The one-dimensional soft-Coulomb model of O⁵⁺

Three electrons on a continuous line repel by w(r) = 1/√(r² + 0.25), in atomic units. A nucleus of charge 8 attracts each with v(x) = −8/√(x² + 0.25). E is the lowest quartet, and E′ the second quartet.

Bounds, including those on v and orbital energies, are rounded outwards (lower ones down, upper ones up). Gaps come from the printed numbers.

Cutting the line at ±7 with Neumann conditions can only lower E, and v ≥ −1.140 outside. With one, two or three electrons out there, their repulsion dropped and the rest bounded as below, the energy is at least −19.710 − 1.140 = −20.850, −12.837 − 2 × 1.140 = −15.117 or −3 × 1.140 = −3.420. So a lower bound for |x| < 7 holds on the whole line, up to −20.850.

At the nucleus, v(0) = −16. Inside the cuts, orbitals 1 to 7 have energies of at least −12.837, −8.001, −5.338, −3.760, −2.775, −2.123, −1.679. Dropping w gives E ≥ −12.837 − 8.001 − 5.338 = −26.176.

A preliminary trial state gives E ≤ −23.36. Bazley's inequality w ≥ P[P(w + c)⁻¹P]⁻¹P − c holds for any projection P and shift c > 0. If P keeps the orbital products with energy under the cutoff −23.36 + 3c, all others stay at or above −23.36, and a finite matrix gives the bound. Projected singly, the pairs in the orbitals (1,2,3), even or odd under exchange, would trade means for harmonic means:
pair | number | ⟨w⟩ | 1/⟨1/(w + 0.3)⟩ − 0.3
(1,2) odd | 1 | 1.320 − 0.179 ≈ 1.141 | 1.066
(1,3) odd | 1 | 0.996 − 0.045 ≈ 0.951 | 0.872
(2,3) odd | 1 | 1.034 − 0.232 ≈ 0.802 | 0.698
First order is about −26.176 + 1.141 + 0.951 + 0.802 ≈ −23.282. The cutoff −22.46 keeps five quartets and gives −23.504. The best trial state's main configurations in the first eight orbitals have these uncertified weights.
orbitals | energy | in that matrix's lowest state | in the best trial state
(1,2,3) | −12.837 − 8.001 − 5.338 = −26.176 | 0.9869 | 0.9732
(1,2,5) | −12.837 − 8.001 − 2.775 = −23.613 | 0.0124 | 0.0159
(1,3,4) | −12.837 − 5.338 − 3.760 = −21.935 | left out | 0.0081
(1,2,7) | −12.837 − 8.001 − 1.679 = −22.517 | 0.0007 | 0.0010
(1,3,6) | −12.837 − 5.338 − 2.123 = −20.298 | left out | 0.0005
all others | – | under 0.0005 | 0.0013

Rayleigh–Ritz with walls at ±7 gives upper bounds, and gaps are relative to w's effect, 2.81.
c | cutoff | Neumann states | lower | upper | gap | time
0.3 | −22.46 | 5 | −23.51 | −23.32 | 6.8% | 80 ms
1 | −20.36 | 13 | −23.433 | −23.356 | 2.7% | 70 ms
2 | −17.36 | 32 | −23.385 | −23.361 | 0.85% | 80 ms
3 | −14.36 | 78 | −23.374 | −23.363 | 0.39% | 90 ms
5 | −8.36 | 253 | −23.3670 | −23.3639 | 0.11% | 0.15 s
7 | −2.36 | 648 | −23.3655 | −23.3643 | 0.043% | 0.43 s
So −23.3655 ≤ E ≤ −23.3643. The trial state has ⟨Σw⟩ ≈ 2.72 and largest natural occupations 1.000, 0.999, 0.999, 0.001.

The same method encloses the other state.
state | bound without w (inside the cuts) | main orbitals and weight | lower | upper | minus E
second quartet | −24.598 | (1,2,4), 94% | −22.11775 | −22.11688 | [1.24655, 1.24862]

Heavier nuclei give:
nuclear charge | E | E′ − E
9 | [−27.3547, −27.3533] | [1.4950, 1.4976]
10 | [−31.4403, −31.4386] | [1.7438, 1.7468]
12 | [−39.85021, −39.84960] | [2.23880, 2.24101]